Foreseeing from small pieces where a 2-RDM bound needs help: 8 electrons in 7 orbitals of [HS···CH₃···H]⁻ with C 1.85 Å from S and 3.25 Å from H7

The reacting complex [HS···CH₃···H]⁻, with C 1.85 Å from S and 3.25 Å from H7, in a straight line. Bond lengths in Å: C–H3, C–H4 1.08. We keep 8 electrons in 7 localized RHF/cc-pVDZ orbitals, and freeze the other 20. Filled in the mean field: 1 = σ(C–H3), 2 = σ(C–H4), 3 = s(H7), 4 = σ(C–S). Empty: 5 = σ*(C–S), 6 = σ*(C–H3), 7 = σ*(C–H4).

H = Σ h_pq E_pq + ½ Σ (pq|rs)(E_pq E_rs − δ_qr E_ps), where E_pq = a_p†a_q + b_p†b_q, and a and b annihilate up and down electrons. Our bounds are for this finite model, defined by these rounded integrals, with h_pq = h_qp, (pq|rs) = (qp|rs) = (rs|pq) and all others zero. Repulsion integrals under 15 were replaced by their mean field. All energies are in millihartree.
h11 = −3137, h22 = −3137, h33 = −1443, h44 = −2881, h55 = −2284, h66 = −2239, h77 = −2239, h12 = −148, h13 = −3, h14 = −119, h15 = −54, h16 = −324, h17 = −56, h23 = −3, h24 = −119, h25 = −54, h26 = −56, h27 = −324, h34 = 10, h35 = 15, h36 = −15, h37 = −15, h45 = −464, h46 = −50, h47 = −50, h56 = 34, h57 = 34, h67 = 28
(11|11) = 704, (11|22) = 411, (11|33) = 173, (11|44) = 374, (11|55) = 404, (11|66) = 635, (11|77) = 415, (22|22) = 704, (22|33) = 173, (22|44) = 374, (22|55) = 404, (22|66) = 415, (22|77) = 635, (33|33) = 480, (33|44) = 132, (33|55) = 146, (33|66) = 172, (33|77) = 172, (44|44) = 594, (44|55) = 508, (44|66) = 370, (44|77) = 370, (55|55) = 502, (55|66) = 403, (55|77) = 403, (66|66) = 628, (66|77) = 417, (77|77) = 628
(12|12) = 17, (15|15) = 23, (16|16) = 152, (17|17) = 20, (25|25) = 23, (26|26) = 20, (27|27) = 152, (45|45) = 124, (56|56) = 22, (57|57) = 22, (67|67) = 20
(11|12) = 19, (11|26) = 28, (11|27) = 94, (11|45) = 109, (11|46) = 25, (11|57) = −29, (22|12) = 19, (22|16) = 94, (22|17) = 28, (22|45) = 109, (22|47) = 25, (22|56) = −29, (33|35) = 34, (33|36) = 15, (33|37) = 15, (33|45) = 22, (44|14) = 24, (44|15) = 27, (44|16) = 75, (44|24) = 24, (44|25) = 27, (44|27) = 75, (44|35) = −24, (44|45) = 19, (44|67) = −20, (55|14) = 16, (55|15) = 16, (55|16) = 93, (55|24) = 16, (55|25) = 16, (55|27) = 93, (55|35) = −22, (55|45) = 59, (55|67) = −16, (66|26) = 20, (66|27) = 97, (66|45) = 110, (66|46) = 19, (66|57) = −23, (77|16) = 97, (77|17) = 20, (77|45) = 110, (77|47) = 19, (77|56) = −23
(12|17) = 16, (12|26) = 16, (14|15) = 16, (15|56) = 19, (16|27) = 40, (16|45) = 42, (17|67) = 17, (24|25) = 16, (25|57) = 19, (26|67) = 17, (27|45) = 42, (46|56) = 15, (47|57) = 15

We want to raise a lower bound on the energy E of the lowest singlet. In a large molecule, trying every condition would be too slow. Can small pieces of it, as in the method of increments, tell us which to add? The variational 2-RDM (two-electron reduced density matrix) lower bound, or bootstrap, is a semidefinite program. Its unknowns are the one- and two-body moments (expectation values), and it minimizes ⟨H⟩ under conditions that the true state meets. The moments that it finds, the minimizer, need not be those of any state. They can be taken real, and averaged over spin rotations. We start with the sum rules ⟨N⟩ = 8, ⟨E_pq N⟩ = 8⟨E_pq⟩ and ⟨S²⟩ = 0, and with ⟨O†O⟩ ≥ 0 for every O that removes two electrons (the P condition), adds two (Q) or moves one (G). At each step we try several further conditions, and keep the cheapest that gains at least nine tenths as much as the best.

For orbital 1, say, α1 = a1†a1, β1 = b1†b1, α1′ = 1 − α1, n1 = E11, m1 = 2 − n1, S1 is its spin, and s1 and d1 project on single and double occupation. A configuration lists the number of electrons in each orbital. The upper bound comes from a truncated configuration-interaction (CI) trial state, here multireference CISD (up to two electrons moved from 2222000 or 2220200), at −12246.699. Its main configurations, with their weights rounded down, are 2222000 97.3%, 2220200 0.80%, 0222020 0.70%, 2022002 0.70%, 1221110 0.13%, 2121101 0.13%. We build several such states with the help of full CI, which is affordable here, and pick one with a small error. Full CI also guides the search, by showing how much is left to gain. Numbers are computed in floating point unless they are called proved. Proved bounds are rounded outwards. Unproved energies and gains can be off by 1 in their last digit, as we round them so that they add up. Working uses the printed numbers, an expectation value given without working uses the unrounded moments, and a 0 may be a small number rounded.

We group each empty orbital with the filled one with which it has the largest exchange integral (pq|pq), which gives {1,6}, {2,7}, {3} and {4,5}. A piece is a few of these groups, with the other orbitals frozen at their mean-field occupations. P, Q and G are exact for two electrons or two holes, so the error starts with pairs of groups. We compare them with the lowest singlet of each such piece that has two to four empty orbitals.
piece | filled orbitals | largest integral that excites both | gap
{1,2,6,7} | σ(C–H3) and σ(C–H4) | (16|27) = 40 | 0.573
{1,4,5,6} | σ(C–H3) and σ(C–S) | (16|45) = 42 | 0.449
{2,4,5,7} | σ(C–H4) and σ(C–S) | (27|45) = 42 | 0.449
If these errors simply added, the whole bound's would be 1.471.

Step 1. P, Q and G give −12248.959, which leaves a gap of 2.260. We show a few of the moments, rounded, in units of 10⁻⁴. We mostly pick ones that differ a lot from the trial state's, or that a test below depends on.
moment | meaning | trial state | minimizer
d5 | σ*(C–S) doubly occupied | 87 | 99
m1m4 | holes in σ(C–H3) times holes in σ(C–S) | 18 | 100
m2m4 | holes in σ(C–H4) times holes in σ(C–S) | 18 | 100
n5n6 | electrons in σ*(C–S) times electrons in σ*(C–H3) | 17 | 98
S4·S5 | spin correlation of σ(C–S) and σ*(C–S) | −20 | −18
E61² | a pair from σ(C–H3) to σ*(C–H3) | −1671 | −1728
E72² | a pair from σ(C–H4) to σ*(C–H4) | −1671 | −1728
Against the trial state, the minimizer changes the terms of H that move no electrons by +3.75. Among the others, it saves most on moving a pair from σ(C–H3) to σ*(C–H3) (−0.86), then a pair from σ(C–H4) to σ*(C–H4) (−0.86), then two electrons from σ(C–H3) and σ(C–S) to σ*(C–S) and σ*(C–H3) (−0.59).
With K = n5 + n6 + n7 electrons excited, ⟨K(K − 1)⟩/⟨K⟩ would be 1 for double excitations alone. It is 1.03 in the trial state and 1.82 in the minimizer, whose excitations come in larger bunches.

To find the numbered tests, we scan thousands of simple inequalities at the minimizer, and pick a few that it breaks, favouring short ones with a large estimated gain.

(1) X = α4′ + β5 − α5 takes integer values, so X(X − 1) ≥ 0.
⟨½X(X − 1)⟩ = ⟨α5 − α4′α5 + α4′β5 − α5β5⟩ = 108 − 104 + 92 − 99 = −3, which is impossible. The trial state gives 0.2.

(2) Let T = S3 + S4 + S5, the spin of s(H7), σ(C–S) and σ*(C–S), and X = s4 − s3 − s5. If just 4 is singly occupied, X = 1 and a spin is left over, so T² ≥ ¾. Otherwise X ≤ 0. So T² ≥ ¾X.
⟨T² − ¾X⟩ = ⟨(3/2) s3 + (3/2) s5 + 2 S3·S4 + 2 S3·S5 + 2 S4·S5⟩ = (3/2)(0) + (3/2)(18) + 2(0) + 2(0) + 2(−18) = −9, which is impossible. The trial state gives 0.5.

Erdahl's T1 condition is ⟨O†O + OO†⟩ ≥ 0 for any sum O of products of three annihilators. The three-body terms cancel. T2 is like T1, but for products of a creator followed by two annihilators. Braces limit O to some orbitals. Doublet or quartet limits O to that spin. We can ask that a few orbitals have a positive reduced density matrix, with only the electron numbers and spins that the other orbitals can complete. Its higher moments are new unknowns, shared with any other condition on those orbitals.
A condition's cost is its number of Lagrange multipliers: one for an equation or inequality, and r(r + 1)/2 for each spin block with r rows, which makes 3724 for P, Q and G. Its gain is the rise in the bound when we add it and solve again. Its gain in its piece is defined in the same way, for the piece made of its own orbitals, with the conditions kept so far that lie there.
condition | cost | gain in its piece | gain
T1 on {1,4,5,6} | 220 | 0.412 | 0.353
T1 on {2,4,5,7} | 220 | 0.412 | 0.353
quartet T2 on {1,2,6,7} | 300 | 0.549 | 0.544
quartet T2 on {2,4,5,7} | 300 | 0.412 | 0.356
density matrix of {1,2,6,7} | 902 | 0.573 | 0.833
density matrix of {1,4,5,6} | 902 | 0.449 | 0.545
We keep the density matrix of {1,2,6,7}, and the gap falls to 1.427.

Step 2. The unit is now 10⁻⁵.
moment | meaning | trial state | minimizer
d5 | σ*(C–S) doubly occupied | 874 | 952
m1m4 | holes in σ(C–H3) times holes in σ(C–S) | 179 | 883
m2m4 | holes in σ(C–H4) times holes in σ(C–S) | 179 | 883
S3·S5 | spin correlation of s(H7) and σ*(C–S) | −1 | −2
E61² | a pair from σ(C–H3) to σ*(C–H3) | −16711 | −17244
⟨K(K − 1)⟩/⟨K⟩ is 1.52, against 1.03 in the trial state.

The negative eigenvalues of the whole T1 matrix, over spin orbitals, add up to −4889 in those units, with most weight on products of the orbitals 156 (10%), 257 (10%), 146 (9%) and 247 (9%). Those of T2 add up to −22436, led by 5†45 (4%), 4†16 (3%), 4†27 (3%) and 5†16 (3%).

(3) X = α3′ + α4′ + β5 − α5 takes integer values, so X(X − 1) ≥ 0.
⟨½X(X − 1)⟩ = ⟨α5 + α3′α4′ − α3′α5 + α3′β5 − α4′α5 + α4′β5 − α5β5⟩ = 1064 + 0 − 1 + 0 − 1031 + 906 − 952 = −14, which is impossible. The trial state gives 0.8.

(4) This tests the amplitude for moving an electron from σ(C–H3) to σ*(C–S) with the T2 operators u = b5†a4a5, v = b1†a4a5 and w = b2†a1a5, writing (u,v) for ⟨u†v + vu†⟩.
(u,u) = ⟨α4α5β5′ + α4′α5′β5⟩ = ⟨α5 − α4′α5 + α4′β5 − α5β5⟩ = 1064 − 1031 + 906 − 952 = −13, which is already impossible
(v,v) = ⟨β1′α4α5 + β1α4′α5′⟩ = ⟨α4′ − β1′α4′ + β1′α5 − α4′α5⟩ = 1040 − 215 + 229 − 1031 = 23
(w,w) = ⟨α1β2′α5 + α1′β2α5′⟩ = ⟨α1′ − α1′β2′ − α1′α5 + β2′α5⟩ = 928 − 47 − 242 + 229 = 868
(u,v) = ⟨b5†b1α4′ − b5†b1α5⟩ = 35 − 0 = 35
(u,w) = ⟨−a1†b5†b2a4⟩ = −112
(v,w) = ⟨−a4†b2†b1a1⟩ = −31
For O = 12u − 5v + w, (O,O) = 144(−13) + 25(23) + 868 − 120(35) + 24(−112) − 10(−31) = −7007, which is impossible. The trial state gives 1252.

condition | cost | gain in its piece | gain
T1 on {1,4,5,6} | 220 | 0.412 | 0.221
quartet T2 on {1,2,6,7} | 300 | 0.000 | 0.000
quartet T2 on {1,4,5,6} | 300 | 0.412 | 0.244
quartet T2 on {2,4,5,7} | 300 | 0.412 | 0.244
T1 on {1,2,3,6,7} | 875 | 0.000 | 0.000
density matrix of {1,4,5,6} | 902 | 0.449 | 0.378
density matrix of {2,4,5,7} | 902 | 0.449 | 0.378
quartet T2 on {1,2,3,6,7} | 1275 | 0.000 | 0.000
The last addition has cut the gain of quartet T2 on {1,2,6,7} from 0.544 to 0.000. We keep the density matrix of {1,4,5,6}, and the gap falls to 1.049.

Step 3. The unit is now 10⁻⁴.
moment | meaning | trial state | minimizer
m2m4 | holes in σ(C–H4) times holes in σ(C–S) | 18 | 85
n5n7 | electrons in σ*(C–S) times electrons in σ*(C–H4) | 17 | 86
E61² | a pair from σ(C–H3) to σ*(C–H3) | −1671 | −1719
E72² | a pair from σ(C–H4) to σ*(C–H4) | −1671 | −1721
E74m2 | an electron from σ(C–S) to σ*(C–H4), times holes in σ(C–H4) | 1 | 19
⟨K(K − 1)⟩/⟨K⟩ is 1.28, against 1.03 in the trial state.

(5) This tests the amplitude for moving an electron from σ(C–S) to σ*(C–H4) with the T2 operators u = b4†a2a7, v = b7†a2a7 and w = b2†a4a7.
(u,u) = ⟨α2β4′α7 + α2′β4α7′⟩ = ⟨α2′ − α2′β4′ − α2′α7 + β4′α7⟩ = 93 − 20 − 89 + 18 = 2
(v,v) = ⟨α2α7β7′ + α2′α7′β7⟩ = ⟨α7 − α2′α7 + α2′β7 − α7β7⟩ = 91 − 89 + 78 − 78 = 2
(w,w) = ⟨β2′α4α7 + β2α4′α7′⟩ = ⟨α4′ − β2′α4′ + β2′α7 − α4′α7⟩ = 102 − 20 + 78 − 23 = 137
(u,v) = ⟨b7†b4α2′ − b7†b4α7⟩ = 6 − 1 = 5
(u,w) = ⟨−a4†b4†b2a2⟩ = −15
(v,w) = ⟨−a4†b7†b2a2⟩ = 1
For O = 12u − 10v + w, (O,O) = 144(2) + 100(2) + 137 − 240(5) + 24(−15) − 20(1) = −955, which is impossible. The trial state gives 299.

From here on, if no candidate gains much, we also try T2′ on one or two pieces of three groups, which we pick by an estimate on the whole molecule.
condition | cost | gain in its piece | gain
T1 on {1,2,6,7} | 220 | 0.000 | 0.000
T1 on {1,4,5,6} | 220 | 0.000 | 0.000
quartet T2 on {2,4,5,7} | 300 | 0.412 | 0.205
T1 on {2,3,4,5,7} | 875 | 0.411 | 0.173
density matrix of {2,4,5,7} | 902 | 0.449 | 0.280
quartet T2 on {1,2,4,5,6,7} | 4095 | 0.306 | 0.318
We keep quartet T2 on {1,2,4,5,6,7}, and the gap falls to 0.731.

Step 4.
moment | meaning | trial state | minimizer
m2m4 | holes in σ(C–H4) times holes in σ(C–S) | 18 | 30
m2n5 | holes in σ(C–H4) times electrons in σ*(C–S) | 25 | 38
n5n7 | electrons in σ*(C–S) times electrons in σ*(C–H4) | 17 | 31
E61² | a pair from σ(C–H3) to σ*(C–H3) | −1671 | −1715
E72² | a pair from σ(C–H4) to σ*(C–H4) | −1671 | −1716
Against the trial state, the minimizer changes the terms of H that move no electrons by +1.90. Among the others, it saves most on moving a pair from σ(C–H4) to σ*(C–H4) (−0.68), then a pair from σ(C–H3) to σ*(C–H3) (−0.66), then two electrons from σ(C–H4) and σ(C–S) to σ*(C–S) and σ*(C–H4) (−0.38).

The negative eigenvalues of T1 add up to −11, led by 277 (18%), 455 (14%), 166 (10%) and 445 (8%). Those of T2 add up to −58, led by 5†45 (8%), 2†27 (6%), 4†45 (5%) and 7†27 (5%).

T2′ extends T2 by letting each of its two squares add its own single annihilators, on any of the same orbitals, to O.
condition | cost | gain in its piece | gain
T1 on {2,4,5,7} | 220 | 0.412 | 0.000
density matrix of {2,4,5,7} | 902 | 0.449 | 0.032
quartet T2 on {1,3,4,5,6} | 1275 | 0.000 | 0.001
T1 on {1,2,4,5,6,7} | 2695 | 0.054 | 0.065
T2′ on {1,4,5,6} | 2928 | 0.000 | 0.000
T2′ on {1,2,3,6,7} | 10455 | 0.000 | 0.000
We keep T1 on {1,2,4,5,6,7}, and the gap falls to 0.666.

At two of the four steps, a condition with the largest gain in its piece also gained most in the whole. These four additions cost 8594. Leaving out each addition in turn would lose 0.017, 0.008, 0.021 and 0.065. For comparison, P, Q and G would leave 0.721 with all of T1 at a cost of 6958, or 0.441 with all of T2′ at a cost of 74781.

For the conditions that we kept, the Lagrange multipliers write H as a constant plus terms with nonnegative expectation values (a sum-of-squares certificate, too long to print). Rounding them and the trial state, checking in exact arithmetic and rounding the result outwards proves −12247.365 ≤ E ≤ −12246.698.
Evaluating the certificate in the trial state shows where the remaining gap is, rounded so as to add up: 0.028 in P, 0.062 in Q, 0.509 in G, 0.014 in the density matrix of {1,2,6,7}, 0.027 in the density matrix of {1,4,5,6}, 0.009 in quartet T2 on {1,2,4,5,6,7} and 0.017 in T1 on {1,2,4,5,6,7}. Full CI gives −12247.109, so 0.410 of the gap is the trial state's own error.